Is the CCSD density matrix that of any state? 3-chlorocyclopropene (C₃H₃Cl) with C3–Cl at 2.6 Å, (8e, 8o)

The model geometry is Cs, with these bond lengths in Å: C1–C2 1.31; C1–C3, C2–C3 1.48; C3–Cl 1.79; C1–H1, C2–H2 1.06; C3–H3 1.08. Angles: Cl–C3–C1 119°, H3–C3–C1 124°, H1–C1–C3 145°. Dihedrals: C2–C3–C1–H1 177°, Cl–C3–C1–C2 about −106°, H3–C3–C1–C2 about 109°. From there C3–Cl is set to 2.6 Å, the pieces moving rigidly. H is the Coulomb Hamiltonian of 8 electrons in the 8 natural orbitals of a ¹A′ CASSCF/6-31G solution, with 15 inner orbitals (11 a′, 4 a″) kept full. This finite model is defined by its integrals in double precision, and its lower bounds say nothing about the continuum.

Orbitals (Cs labels; main atomic weights):
1 (a′): σ(C1–H1, C2–H2); H1/H2 1s 41%, C1/C2 2p 34%
2 (a″): σ(C1–H1, C2–H2); H1/H2 1s 41%, C1/C2 2p 36%
3 (a′): mixed; C1/C2 2p 84%, C3 2p 13%
4 (a′): σ(C3–Cl); Cl 3p 70%, C3 2p 20%
5 (a′): σ*(C3–Cl); C3 2p 46%, Cl 3p 30%
6 (a″): mixed; C1/C2 2p 100%
7 (a′): σ*(C1–H1, C2–H2); H1/H2 1s 56%, C1/C2 2s 24%
8 (a″): σ*(C1–H1, C2–H2); H1/H2 1s 56%, C1/C2 2s 21%

The determinant Φ with occupations |22220000⟩ lies at −574.5889 hartree. E is H's lowest singlet eigenvalue, in millihartree (mEh) from there, and −E will be called the correlation energy. Which positivity conditions do the CCSD moments break, and does that take the CCSD energy below E?

Energy bounds are rounded outwards (lower ones down, upper ones up), and the Hartree–Fock, MP2, CCSD and CCSD(T) energies towards E. The bounds' gaps, and the percentages that follow, come from the printed numbers.

⟨H⟩ is linear in the one- and two-electron density matrices (the moments), so its minimum under conditions that every state obeys is a lower bound, here certified in interval arithmetic. The minimizing moments are called the optimum. With annihilators a, occupations n = a†a and their total N, ⟨B†B⟩ ≥ 0 for any linear combination B of monomials aa (D), a†a† (Q) or a†a (G). For aaa (T1) or a†aa (T2), the three-electron terms cancel in ⟨B†B + BB†⟩ ≥ 0. The moments are spin-invariant, and obey the sum rules ⟨X(N − 8)⟩ = ⟨XS_z⟩ = 0 for X = 1 or a†a.

Full CI (900 ¹A′ functions) gives a state Ψ with the leading weights |22220000⟩ 0.878, |22202000⟩ 0.062, |22020200⟩ 0.026, |11220011⟩ 0.0065, |22110200⟩ 0.0064, |22112000⟩ 0.0027. Ψ proves E ≤ −102.344 and is numerically exact, so a lower bound's gap to that is its own slack. MP2, CCSD (iterated from the CISD amplitudes) and CCSD(T) are floating-point values for the same H, on the restricted Hartree–Fock solution that Φ relaxes to. Its HOMO–LUMO gap is 0.41 hartree. In mEh from Φ, it lies at −5.489, MP2 at −63.893, CCSD at −100.951 and CCSD(T) at −101.989.

The CCSD moments are symmetrized matrix elements between its left (Λ) and right states. They obey the sum rules and give its energy, but since the two states differ, squares need not be positive. Like the optima, they are uncertified. In this selection, n with no arrow counts both spins, and S is an orbital's spin.
rounded mean of | Ψ | CCSD | DQG+T1+T2 | DQG
n₁ | 1.982 | 1.983 | 1.982 | 1.979
n₂ | 1.982 | 1.982 | 1.982 | 1.979
n₃ | 1.926 | 1.930 | 1.926 | 1.916
n₄ | 1.856 | 1.864 | 1.856 | 1.849
n₅ | 0.142 | 0.135 | 0.142 | 0.146
n₆ | 0.078 | 0.073 | 0.078 | 0.091
n₇ | 0.018 | 0.017 | 0.018 | 0.021
n₈ | 0.017 | 0.017 | 0.017 | 0.020
a†₅↑a†₅↓a₄↓a₄↑ | −0.246 | −0.242 | −0.246 | −0.242
a†₆↑a†₆↓a₃↓a₃↑ | −0.166 | −0.164 | −0.166 | −0.178
a†₇↑a†₇↓a₁↓a₁↑ | −0.045 | −0.045 | −0.046 | −0.054
S₃·S₄ | −0.007 | −0.007 | −0.007 | −0.003
S₁·S₂ | −0.006 | −0.006 | −0.006 | −0.004

An eigenvalue is the least value of a condition's mean square over B with coefficients of norm 1. For the CCSD moments:
condition | eigenvalue | its operator B
D | −0.00023 | 0.79 a₆↓a₆↑ − 0.52 a₅↓a₅↑ − 0.15 a₇↓a₇↑ − 0.15 a₈↓a₈↑ − 0.13 a₄↓a₄↑ + …
Q | −0.00021 | 0.60 a†₄↑a†₄↓ − 0.42 a†₃↑a†₃↓ + 0.40 a†₃↑a†₄↓ − 0.40 a†₃↓a†₄↑ + 0.18 a†₄↑a†₅↓ + …
G | −0.00019 | 0.60 a†₃↑a₅↑ + 0.60 a†₃↓a₅↓ + 0.35 a†₄↑a₅↑ + 0.35 a†₄↓a₅↓ + 0.11 a†₅↑a₄↑ + …
T1 | −0.00002 | 0.80 a₅↓a₅↑a₄↑ + 0.36 a₅↑a₄↓a₄↑ + 0.26 a₅↓a₅↑a₃↑ − 0.25 a₅↑a₄↓a₃↑ + 0.18 a₅↓a₄↑a₃↑ + …
T2 | −0.0011 | 0.41 n₅↑a₄↑ + 0.38 n₅↓a₄↑ − 0.32 n₆↑a₃↑ − 0.31 n₆↓a₃↑ − 0.27 a†₄↓a₅↓a₅↑ + …

CCSD violates D, for example on orbitals 5 [σ*(C3–Cl)] and 6 [mixed]. For B = a₆↑a₅↑, B†B = n₅↑n₆↑ has the mean 0.00301 in Ψ, but −0.00004 in CCSD.

CCSD violates G, for example on orbitals 3 [mixed], 4 [σ(C3–Cl)] and 6 [mixed]. Take B₁ = a†₃↑a₆↓ and B₂ = a†₄↑a₆↓.
rounded mean of | Ψ | CCSD
B₁†B₁ = (1−n₃↑)n₆↓ = n₆↓ − n₃↑n₆↓ | 0.033334 | 0.031518
B₂†B₂ = (1−n₄↑)n₆↓ = n₆↓ − n₄↑n₆↓ | 0.006893 | 0.003170
B₁†B₂ = −n₆↓a†₄↑a₃↑ | −0.010104 | −0.010052
In the last column the cross term's size exceeds the Cauchy–Schwarz limit √(0.031518×0.003170) = 0.009996. For B = B₁ + 3B₂, ⟨B†B⟩ = 0.031518 + 9×0.003170 − 6×0.010052 = −0.000264, against 0.034747 in Ψ.

The lower bounds L are:
conditions | L | gap over −E | seconds
DQ | −278.276 | 172% | 0.4
DQG | −111.771 | 9.2% | 0.6
DQG+T1 | −103.418 | 1.0% | 1.4
DQG+T1+T2 | −102.444 | 0.098% | 8.6
Each comes with an identity ⟨H⟩ − L = a sum of squares, which holds for any moments that obey the sum rules. Split by condition, the certificates found give, in mEh:
certificate | moments | D | Q | G | T1 | T2 | rounding | ⟨H⟩ − L
DQ | Ψ | 79.266 | 96.665 | – | – | – | 0.001 | 175.932
DQ | CCSD | 79.724 | 97.600 | – | – | – | 0.001 | 177.325
DQG | Ψ | 1.383 | 1.349 | 6.694 | – | – | 0.001 | 9.427
DQG | CCSD | 1.573 | 1.823 | 7.424 | – | – | 0.000 | 10.820
DQG+T1 | Ψ | 0.035 | 0.043 | 0.440 | 0.555 | – | 0.001 | 1.074
DQG+T1 | CCSD | 0.180 | 0.385 | 1.067 | 0.835 | – | 0.000 | 2.467
DQG+T1+T2 | Ψ | 0.005 | 0.005 | 0.031 | 0.003 | 0.054 | 0.002 | 0.100
DQG+T1+T2 | CCSD | 0.062 | 0.410 | 0.191 | 0.011 | 0.819 | 0.000 | 1.493

CCSD is at least 1.393 mEh above E (about 1.4% of −E), although no state has its moments. CCSD(T) is at least 0.355 mEh above E (about 0.35% of −E). MP2 is at least 38.451 mEh above E (about 38% of −E).